Building Bazley's bound for ¹A′, ³A′ and ³A″ in LiHeH⁴⁺ (triangle with sides R and 3R/2 at 60°, R = 1.25 bohr)

Two electrons move in the continuum around fixed nuclei: Li is a distance R from H and He is 3R/2 from it, at an angle of 60°, where R = 1.25. In atomic units Ĥ = h₁ + h₂ + 1/r₁₂, with h = −∇²/2 − 3/r_Li − 1/r_H − 2/r_He. Energies omit the nuclear repulsion, 3/1.25 + 6/1.6536 + 2/1.875 ≈ 7.095. The point group is Cs, with Li at (−0.54, 0.31, 0), H at (−0.54, −0.94, 0) and He at (1.08, 0, 0). In each of the sectors ¹A′ (totally symmetric), ³A′ and ³A″ (transforming like z), the levels are E₀ ≤ E₁ ≤ …, with each multiplet counted once. Which configurations carry the lower bound on E₀?

Bounds are rounded outwards (lower ones down, upper ones up). Gaps and percentages come from the printed numbers.

The states of h below −1.42 are counted by the eigenvalues above 1 of its Birman–Schwinger kernel. Expanding that in 1518 Sturmians, with a bound on the rest, shows that eigenvalue number 14 is at most 0.964, so there are only 13: 9×a′ + 4×a″. Gaussian orbitals |i⟩ approximate those, and 5×a′ + 2×a″ more, marked °, allow for correlation. Bounds on their residuals prove h ≥ Σ eᵢ|i⟩⟨i| − 1.42(1 − P), where P projects on all 20. These are the main ones used below, with their radius about the centre of charge, their mean inverse distance from each kind of centre (which shows where they sit) and their e:

orbital | √⟨r²⟩ | ⟨1/r_Li⟩ | ⟨1/r_H⟩ | ⟨1/r_He⟩ | e
1a′ | 0.814 | 2.95 | 0.83 | 0.63 | −6.549
2a′ | 1.21 | 0.79 | 0.59 | 1.98 | −4.340
3a′ | 1.34 | 0.92 | 1.41 | 0.63 | −3.322
1a″ | 1.46 | 0.87 | 0.66 | 0.62 | −2.838
4a′ | 1.9 | 0.87 | 0.61 | 0.53 | −2.460
5a′ | 1.6 | 0.88 | 0.55 | 0.85 | −2.384
2a″ | 2.0 | 0.59 | 0.49 | 0.64 | −1.904
7a′ | 2.4 | 0.53 | 0.47 | 0.62 | −1.843
4a″ | 3.0 | 0.46 | 0.39 | 0.38 | −1.472
10a′° | 1.8 | 1.10 | 0.69 | 0.97 | −1.195
11a′° | 1.7 | 1.89 | 0.65 | 0.84 | −1.045
6a″° | 2.1 | 1.16 | 0.60 | 0.59 | −0.408

Without repulsion a configuration has its bare energy, the sum of its e. A state with an electron outside P is only known to lie above −6.549 − 1.42 = −7.969, a ceiling on every bound from these orbitals. Bazley's projection restores part of the repulsion: by Cauchy–Schwarz, 1/r₁₂ is at least the operator that is (Q r₁₂ Q)⁻¹ on a set Q of configurations and 0 elsewhere, so that replacement lowers every level. A bound is set either by an eigenvalue of the matrix inside Q or by something left outside. Q starts from the lowest configuration. Each later step adds the lowest one outside if that holds the bound down, and otherwise the one that gains most at that step. The first few give a certificate: with their bare energies D on a diagonal and a rounded matrix M ≥ Q r₁₂ Q, completing squares in D + M⁻¹ − x leaves as many negative ones as there are eigenvalues below x. That is done with the exact M⁻¹ and shown rounded, without terms under 0.0005, and rounding M and x can leave it a little below the table's row for the same configurations. The conclusions use each table's last row, and not these short certificates.

¹A′ has 14·15/2 (a′⊗a′) + 6·7/2 (a″⊗a″) = 126 configurations. From above, 256 correlated Gaussians give −11.4317, which leaves 1.6663 to recover from bare (1a′)².

added to Q | its bare energy | bound set by | E₀ ≥ | recovered
(1a′)² | −6.549 − 6.549 = −13.098 | Q's matrix | −11.762 | 80.2%
1a′ 2a′ | −6.549 − 4.340 = −10.889 | Q's matrix | −11.742 | 81.4%
1a′ 4a′ | −6.549 − 2.460 = −9.009 | Q's matrix | −11.727 | 82.3%
1a′ 11a′° | −6.549 − 1.045 = −7.594 | Q's matrix | −11.709 | 83.4%
1a′ 5a′ | −6.549 − 2.384 = −8.933 | Q's matrix | −11.683 | 84.9%
1a′ 3a′ | −6.549 − 3.322 = −9.871 | Q's matrix | −11.675 | 85.4%
1a′ 7a′ | −6.549 − 1.843 = −8.392 | Q's matrix | −11.667 | 85.9%
all 126 |  | Q's matrix | −11.574 | 91.5%

For the first three, with x = −11.729:

rows of M | rows of M⁻¹, to four decimals | diagonal of D + M⁻¹ − x
0.749  −0.172  0.140 | 1.3864  0.1377  −0.1053 | 0.0174
−0.172  1.583  −0.194 | 0.1377  0.6550  0.0678 | 1.4950
0.140  −0.194  1.589 | −0.1053  0.0678  0.6469 | 3.3669

The quadratic form is about 3.367(v₃ − 0.031v₁ + 0.020v₂)² + 1.494(v₂ + 0.094v₁)² + 0.0010v₁². Outside Q nothing is below 1a′ 3a′ at −9.871, so E₀ ≥ −11.729, against the table's −11.727.

³A′ has 14·13/2 (a′⊗a′) + 6·5/2 (a″⊗a″) = 106 configurations. From above, 256 correlated Gaussians give −10.2369, which leaves 0.6521 to recover from bare 1a′ 2a′.

added to Q | its bare energy | bound set by | E₀ ≥ | recovered
1a′ 2a′ | −6.549 − 4.340 = −10.889 | Q's matrix | −10.294 | 91.2%
2a′ 4a′ | −4.340 − 2.460 = −6.800 | Q's matrix | −10.287 | 92.3%
2a′ 10a′° | −4.340 − 1.195 = −5.535 | Q's matrix | −10.281 | 93.2%
1a′ 7a′ | −6.549 − 1.843 = −8.392 | Q's matrix | −10.276 | 94.0%
1a′ 5a′ | −6.549 − 2.384 = −8.933 | Q's matrix | −10.271 | 94.8%
1a′ 4a′ | −6.549 − 2.460 = −9.009 | Q's matrix | −10.268 | 95.2%
2a′ 5a′ | −4.340 − 2.384 = −6.724 | Q's matrix | −10.266 | 95.5%
all 106 |  | Q's matrix | −10.254 | 97.4%

For the first three, with x = −10.282:

rows of M | rows of M⁻¹, to four decimals | diagonal of D + M⁻¹ − x
1.680  −0.229  −0.143 | 0.6096  0.0696  0.0577 | 0.0026
−0.229  2.412  −0.490 | 0.0696  0.4432  0.1081 | 3.9252
−0.143  −0.490  2.101 | 0.0577  0.1081  0.5051 | 5.2521

The quadratic form is about 5.252(v₃ + 0.011v₁ + 0.021v₂)² + 3.923(v₂ + 0.017v₁)² + 0.0008v₁². Outside Q nothing is below 1a′ 3a′ at −9.871, so E₀ ≥ −10.282, against the table's −10.281.

³A″ has 14·6 (a′⊗a″) = 84 configurations. From above, 256 correlated Gaussians give −8.6625, which leaves 0.7245 to recover from bare 1a′ 1a″.

added to Q | its bare energy | bound set by | E₀ ≥ | recovered
1a′ 1a″ | −6.549 − 2.838 = −9.387 | Q's matrix | −8.737 | 89.7%
1a′ 4a″ | −6.549 − 1.472 = −8.021 | Q's matrix | −8.725 | 91.4%
1a′ 6a″° | −6.549 − 0.408 = −6.957 | Q's matrix | −8.713 | 93.0%
1a″ 4a′ | −2.838 − 2.460 = −5.298 | Q's matrix | −8.709 | 93.6%
1a′ 2a″ | −6.549 − 1.904 = −8.453 | Q's matrix | −8.705 | 94.1%
1a″ 10a′° | −2.838 − 1.195 = −4.033 | Q's matrix | −8.704 | 94.3%
2a′ 2a″ | −4.340 − 1.904 = −6.244 | Q's matrix | −8.702 | 94.5%
all 84 |  | Q's matrix | −8.681 | 97.4%

For the first three, with x = −8.714:

rows of M | rows of M⁻¹, to four decimals | diagonal of D + M⁻¹ − x
1.540  −0.355  −0.187 | 0.6904  0.1159  0.1180 | 0.0174
−0.355  2.860  −0.732 | 0.1159  0.4094  0.1773 | 1.1024
−0.187  −0.732  1.813 | 0.1180  0.1773  0.6353 | 2.3923

The quadratic form is about 2.392(v₃ + 0.049v₁ + 0.074v₂)² + 1.089(v₂ + 0.098v₁)² + 0.0010v₁². Outside Q nothing is below 1a′ 2a″ at −8.453, so E₀ ≥ −8.714, against the table's −8.713.

Taking out of the full Q every configuration with an orbital of one symmetry lowers the bounds by:

orbitals | ¹A′ | ³A′ | ³A″
a′ | 1.524 (to bare (1a′)²) | 0.635 (to bare 1a′ 2a′) | 0.706 (to bare 1a′ 1a″)
a″ | 0.017 | 0.002 | 0.706 (to bare 1a′ 1a″)

The full bounds took 11 s. In the vector that attains each (uncertified), the slack comes from the projected repulsion and from replacing h by e. Those two parts reach from the unrounded bound up to that vector's own true energy, and so need not add up to the gap to the Gaussians' upper bound. That gap is also given relative to the ionization energy (the ion's ground energy, from a separate trial function, less this level's upper bound: −6.546 + 11.431 = 4.885 for ¹A′, −6.546 + 10.236 = 3.690 for ³A′, −6.546 + 8.662 = 2.116 for ³A″).

sector | leading weights | true − projected repulsion | ⟨h₁ + h₂⟩ − bare | gap
¹A′ | (1a′)² 0.969, 1a′ 2a′ 0.019 | 1.5819 − 1.4283 = 0.1536 | 0.0120 | 0.1423 (2.9%)
³A′ | 1a′ 2a′ 0.995, 1a′ 5a′ 0.0015, 1a′ 4a′ 0.0010 | 0.6370 − 0.6236 = 0.0134 | 0.0054 | 0.0171 (0.46%)
³A″ | 1a′ 1a″ 0.971, 1a′ 2a″ 0.012, 1a′ 4a″ 0.011 | 0.6826 − 0.6669 = 0.0157 | 0.0071 | 0.0185 (0.87%)